Density-matrix bounds for bismuthine (BiH₃) as the Bi–H1 bond stretches, (8e, 7o)

The model geometry is C3v, with these bond lengths in Å: each Bi–H 1.80. Angle: H1–Bi–H2 90°. From there Bi–H1 is set to r = 1.5, 1.8, 2.2, 2.6, 3.1, 3.6 and 4.5 Å, the pieces moving rigidly. At each point H is the Coulomb Hamiltonian of 8 electrons in the 7 natural orbitals of a ¹A′ CASSCF/def2-SVP (core potential on Bi) solution, with 9 inner orbitals (6 a′, 3 a″) kept full. This finite model is defined by its integrals in double precision, and its lower bounds say nothing about the continuum.

Orbitals at 1.8 Å (Cs labels; main atomic weights):
1 (a′): on Bi; Bi 6s 84%, H 1s 10%
2 (a′): σ(Bi–H); Bi 6p 60%, H 1s 39%
3 (a′): σ(Bi–H1); Bi 6p 43%, H1 1s 37%
4 (a″): σ(Bi–H2, Bi–H3); H2/H3 1s 56%, Bi 6p 43%
5 (a′): σ*(Bi–H1); Bi 6p 54%, H1 1s 29%
6 (a″): σ*(Bi–H2, Bi–H3); Bi 6p 54%, H2/H3 1s 44%
7 (a′): σ*(Bi–H); H 1s 49%, Bi 6p 35%

E(r) is H's lowest singlet eigenvalue, in millihartree (mEh) from −215.250 hartree. The correlation energy will mean its depth below the restricted Hartree–Fock solution of H that is reached from Φ, the closed-shell determinant of these orbitals with most weight in that state. How do the lower bounds hold up along this path, and do MP2 or coupled cluster fall below them?

Energy bounds are rounded outwards (lower ones down, upper ones up), and MP2, CCSD and CCSD(T) energies towards E. The bounds' gaps, and the percentages that follow, come from the printed numbers.

⟨H⟩ is linear in the one- and two-electron density matrices (the moments), so its minimum under conditions that every state obeys is a lower bound, here certified in interval arithmetic. The minimizing moments are called the optimum. With annihilators a, occupations n = a†a and their total N, ⟨B†B⟩ ≥ 0 for any linear combination B of monomials aa (D), a†a† (Q) or a†a (G). For aaa (T1) or a†aa (T2), the three-electron terms cancel in ⟨B†B + BB†⟩ ≥ 0. The moments are spin-invariant, and obey the sum rules ⟨X(N − 8)⟩ = ⟨XS_z⟩ = 0 for X = 1 or a†a.

Full CI gives the trial state Ψ (¹A′), which is numerically exact, so the gaps below are the lower bounds' own slack.
r | natural occupations | weight of Φ | correlation energy | E ≤
1.5 Å | 2.00 1.98 1.96 1.96 0.05 0.04 0.02 | 0.95 | 54.9 | −26.916
1.8 Å | 2.00 1.96 1.96 1.96 0.05 0.05 0.04 | 0.94 | 60.0 | −60.803
2.2 Å | 2.00 1.96 1.95 1.90 0.10 0.05 0.04 | 0.91 | 70.5 | −43.832
2.6 Å | 2.00 1.96 1.95 1.80 0.20 0.05 0.04 | 0.86 | 86.5 | −15.925
3.1 Å | 2.00 1.96 1.95 1.59 0.41 0.05 0.04 | 0.76 | 115 | 8.302
3.6 Å | 2.00 1.96 1.95 1.36 0.64 0.05 0.04 | 0.65 | 149 | 18.895
4.5 Å | 2.00 1.96 1.95 1.12 0.88 0.05 0.04 | 0.53 | 195 | 23.301

Lower bounds, with each gap as a share of the correlation energy:
r | DQ | DQG | DQG+T1 | DQG+T1+T2
1.5 Å | −66.2 (72%) | −30.40 (6.3%) | −28.017 (2.0%) | −26.937 (0.038%)
1.8 Å | −97.2 (61%) | −64.25 (5.7%) | −61.894 (1.8%) | −60.826 (0.038%)
2.2 Å | −81.4 (53%) | −47.45 (5.1%) | −44.980 (1.6%) | −43.859 (0.038%)
2.6 Å | −55.4 (46%) | −19.84 (4.5%) | −17.186 (1.5%) | −15.959 (0.039%)
3.1 Å | −33.8 (37%) | 4.21 (3.6%) | 6.997 (1.1%) | 8.265 (0.032%)
3.6 Å | −25.3 (30%) | 15.01 (2.6%) | 17.676 (0.82%) | 18.860 (0.023%)
4.5 Å | −23.8 (24%) | 19.75 (1.8%) | 22.231 (0.55%) | 23.273 (0.014%)
mean seconds | 0.1 | 0.2 | 0.5 | 2.9

Next is the DQG optimum, uncertified. An eigenvalue is the least value of a condition's mean square over B with coefficients of norm 1 (– if above −10⁻⁵).
r | DQG gap | largest difference from Ψ's occupations | T1 eigenvalue | T2 eigenvalue | gap closed by T1
1.5 Å | 3.484 | 0.0043 | −0.0032 | −0.0050 | 68%
1.8 Å | 3.447 | 0.0048 | −0.0035 | −0.0053 | 68%
2.2 Å | 3.618 | 0.0052 | −0.0045 | −0.0066 | 68%
2.6 Å | 3.915 | 0.0068 | −0.0060 | −0.0087 | 68%
3.1 Å | 4.092 | 0.0056 | −0.0083 | −0.013 | 68%
3.6 Å | 3.885 | 0.010 | −0.0085 | −0.014 | 69%
4.5 Å | 3.551 | 0.011 | −0.0094 | −0.015 | 70%

At 1.8 Å, Ψ has the leading weights |2222000⟩ 0.937, |2112101⟩ 0.0078, |2121011⟩ 0.0078 (digits are occupations of that point's natural orbitals, in order). The DQG optimum violates T1, for example on orbitals 2 [σ(Bi–H)], 3 [σ(Bi–H1)], 4 [σ(Bi–H2, Bi–H3)], 5 [σ*(Bi–H1)], 6 [σ*(Bi–H2, Bi–H3)] and 7 [σ*(Bi–H)]. Take B₁ = a₆↑a₃↑a₂↑, B₂ = a₅↑a₄↑a₂↑ and B₃ = a₇↑a₄↑a₂↑ (braces are anticommutators).
rounded mean of | Ψ | DQG
{B₁†, B₁} = n₂↑n₃↑n₆↑ + (1−n₂↑)(1−n₃↑)(1−n₆↑) = 1 − n₂↑ − n₃↑ − n₆↑ + n₂↑n₃↑ + n₂↑n₆↑ + n₃↑n₆↑ | 0.0129 | 0.0133
{B₂†, B₂} = n₂↑n₄↑n₅↑ + (1−n₂↑)(1−n₄↑)(1−n₅↑) | 0.0129 | 0.0133
{B₃†, B₃} = n₂↑n₄↑n₇↑ + (1−n₂↑)(1−n₄↑)(1−n₇↑) | 0.0064 | 0.0038
{B₁†, B₂} = [n₂↑ + (1−n₂↑)]a†₃↑a†₆↑a₅↑a₄↑ = a†₃↑a†₆↑a₅↑a₄↑ | 0.0053 | 0.0078
{B₁†, B₃} = [n₂↑ + (1−n₂↑)]a†₃↑a†₆↑a₇↑a₄↑ = a†₃↑a†₆↑a₇↑a₄↑ | 0.0045 | 0.0042
{B₂†, B₃} = [n₂↑n₄↑ − (1−n₂↑)(1−n₄↑)]a†₅↑a₇↑ = −(1 − n₂↑ − n₄↑)a†₅↑a₇↑ | −0.0045 | −0.0042
For B = B₁ − B₂ − 2B₃, the last column gives ⟨B†B + BB†⟩ = 0.0133 + 0.0133 + 4×0.0038 − 2×0.0078 − 4×0.0042 − 4×0.0042 = −0.0074, against 0.0048 in Ψ. Alone, this 3×3 block gives E ≥ −64.21, closing 1.2% of the gap.

That optimum also violates T2, for example on orbitals 5 [σ*(Bi–H1)], 6 [σ*(Bi–H2, Bi–H3)] and 7 [σ*(Bi–H)]. Take B₁ = a†₆↓a₇↑a₅↑, B₂ = a†₅↓a₇↑a₆↑ and B₃ = a†₇↓a₆↑a₅↑.
rounded mean of | Ψ | DQG
{B₁†, B₁} = n₅↑(1−n₆↓)n₇↑ + (1−n₅↑)n₆↓(1−n₇↑) = n₆↓ − n₅↑n₆↓ + n₅↑n₇↑ − n₆↓n₇↑ | 0.0128 | 0.0142
{B₂†, B₂} = (1−n₅↓)n₆↑n₇↑ + n₅↓(1−n₆↑)(1−n₇↑) | 0.0128 | 0.0142
{B₃†, B₃} = n₅↑n₆↑(1−n₇↓) + (1−n₅↑)(1−n₆↑)n₇↓ | 0.0066 | 0.0057
{B₁†, B₂} = −[n₇↑ + (1−n₇↑)]a†₅↑a†₅↓a₆↓a₆↑ = −a†₅↑a†₅↓a₆↓a₆↑ | −0.0054 | −0.0053
{B₁†, B₃} = −[n₅↑ + (1−n₅↑)]a†₇↑a†₇↓a₆↓a₆↑ = −a†₇↑a†₇↓a₆↓a₆↑ | −0.0071 | −0.0093
{B₂†, B₃} = [n₆↑ + (1−n₆↑)]a†₇↑a†₇↓a₅↓a₅↑ = a†₇↑a†₇↓a₅↓a₅↑ | 0.0071 | 0.0093
For B = B₁ − B₂ + 2B₃, the last column gives ⟨B†B + BB†⟩ = 0.0142 + 0.0142 + 4×0.0057 + 2×0.0053 − 4×0.0093 − 4×0.0093 = −0.0126, against 0.0060 in Ψ. Alone, this 3×3 block gives E ≥ −64.23, closing 0.6% of the gap.

At 3.1 Å, where the DQG gap is largest in mEh, Ψ has the leading weights |2222000⟩ 0.757, |2220200⟩ 0.197, |2112011⟩ 0.015. The DQG optimum violates T2, for example on orbitals 3 [σ(Bi–H2, Bi–H3)], 4 [σ(Bi–H1)], 5 [σ*(Bi–H1)] and 6 [σ*(Bi–H2, Bi–H3)]. Take B₁ = a†₃↓a₆↑a₄↑ and B₂ = a†₄↓a₅↑a₄↑.
rounded mean of | Ψ | DQG
{B₁†, B₁} = (1−n₃↓)n₄↑n₆↑ + n₃↓(1−n₄↑)(1−n₆↑) = n₃↓ − n₃↓n₄↑ − n₃↓n₆↑ + n₄↑n₆↑ | 0.210 | 0.199
{B₂†, B₂} = n₄↑(1−n₄↓)n₅↑ + (1−n₄↑)n₄↓(1−n₅↑) | 0.002 | 0.002
{B₁†, B₂} = −[n₄↑ + (1−n₄↑)]a†₄↓a†₆↑a₅↑a₃↓ = −a†₄↓a†₆↑a₅↑a₃↓ | 0.013 | 0.032
In the last column the cross term's size exceeds the Cauchy–Schwarz limit √(0.199×0.002) = 0.020. For B = B₁ − 5B₂, ⟨B†B + BB†⟩ = 0.199 + 25×0.002 − 10×0.032 = −0.071, against 0.130 in Ψ. Alone, this 2×2 block gives E ≥ 4.30, closing 2.2% of the gap.

That optimum also violates T1, for example on orbitals 2 [σ(Bi–H2, Bi–H3)], 4 [σ(Bi–H1)] and 5 [σ*(Bi–H1)]. Take B₁ = a₄↑a₂↓a₂↑ and B₂ = a₅↓a₅↑a₄↑.
rounded mean of | Ψ | DQG
{B₁†, B₁} = n₂↑n₂↓n₄↑ + (1−n₂↑)(1−n₂↓)(1−n₄↑) = 1 − n₂↑ − n₂↓ − n₄↑ + n₂↑n₂↓ + n₂↑n₄↑ + n₂↓n₄↑ | 0.7710 | 0.7758
{B₂†, B₂} = n₄↑n₅↑n₅↓ + (1−n₄↑)(1−n₅↑)(1−n₅↓) | 0.0003 | −0.0002
{B₁†, B₂} = [n₄↑ + (1−n₄↑)]a†₂↑a†₂↓a₅↓a₅↑ = a†₂↑a†₂↓a₅↓a₅↑ | −0.0041 | −0.0346
The last column's −0.0002 for B₂ is already impossible, and the cross term makes it worse. For B = B₁ + 14B₂, ⟨B†B + BB†⟩ = 0.7758 − 196×0.0002 − 28×0.0346 = −0.2322, against 0.7150 in Ψ. Alone, this 2×2 block gives E ≥ 4.23, closing 0.5% of the gap.

At 4.5 Å, Ψ has the leading weights |2222000⟩ 0.533, |2220200⟩ 0.421, |2112011⟩ 0.011. The DQG optimum violates T2, for example on orbitals 2, 3 [σ(Bi–H2, Bi–H3)] and 6, 7 [σ*(Bi–H2, Bi–H3)]. Take B₁ = a†₆↓a₇↑a₃↑ and B₂ = a†₇↓a₇↑a₂↑.
rounded mean of | Ψ | DQG
{B₁†, B₁} = n₃↑(1−n₆↓)n₇↑ + (1−n₃↑)n₆↓(1−n₇↑) = n₆↓ − n₃↑n₆↓ + n₃↑n₇↑ − n₆↓n₇↑ | 0.0149 | 0.0164
{B₂†, B₂} = n₂↑n₇↑(1−n₇↓) + (1−n₂↑)(1−n₇↑)n₇↓ | 0.0112 | 0.0055
{B₁†, B₂} = −[n₇↑ + (1−n₇↑)]a†₃↑a†₇↓a₆↓a₂↑ = −a†₃↑a†₇↓a₆↓a₂↑ | 0.0120 | 0.0126
In the last column the cross term's size exceeds the Cauchy–Schwarz limit √(0.0164×0.0055) = 0.0095. For B = B₁ − 2B₂, ⟨B†B + BB†⟩ = 0.0164 + 4×0.0055 − 4×0.0126 = −0.0120, against 0.0117 in Ψ. Alone, this 2×2 block, the better of two tried, gives E ≥ 19.86, closing 3.1% of the gap.

MP2, CCSD (iterated from the CISD amplitudes) and CCSD(T) are floating-point values for the same H, on the restricted Hartree–Fock solution that Φ relaxes to. A value below a lower bound is marked with the first rung that shows it. A ? means that the printed bounds do not decide. Unmarked values lie above E.
r | HOMO–LUMO gap (hartree) | MP2 | CCSD | CCSD(T)
1.5 Å | 0.63 | −7.3 | −26.831 | −26.897
1.8 Å | 0.63 | −38.6 | −60.712 | −60.785
2.2 Å | 0.51 | −16.0 | −43.740 | −43.824
2.6 Å | 0.40 | 20.9 | −15.856 | −15.952 ?
3.1 Å | 0.29 | 60.5 | 8.295 ? | 8.181 < DQG+T1+T2
3.6 Å | 0.22 | 84.6 | 18.785 < DQG+T1+T2 | 18.66 < DQG+T1+T2
4.5 Å | 0.15 | 87.9 | 23.07 < DQG+T1+T2 | 22.94 < DQG+T1+T2
CCSD(T) is below this H's exact energy at 3.1 Å, 3.6 Å and 4.5 Å, at 4.5 Å by at least 23.273 − 22.94 = 0.333 mEh (0.17% of the correlation energy). CCSD is below this H's exact energy at 3.6 Å and 4.5 Å, at 4.5 Å by at least 23.273 − 23.07 = 0.203 mEh (0.10% of the correlation energy).

One point's lower bound and another's upper bound enclose E(4.5 Å) − E(1.8 Å), which the trial energies put at 84.104.
conditions | at least | at most | width over that
DQG | 19.75 − (−60.803) = 80.553 | 23.301 − (−64.25) = 87.551 | 8.3%
DQG+T1 | 22.231 − (−60.803) = 83.034 | 23.301 − (−61.894) = 85.195 | 2.6%
DQG+T1+T2 | 23.273 − (−60.803) = 84.076 | 23.301 − (−60.826) = 84.127 | 0.061%
DQG proves that 1.8 Å is the lowest of these points in this orbital space, whereas DQ cannot rule out 1.5 Å or 2.2 Å.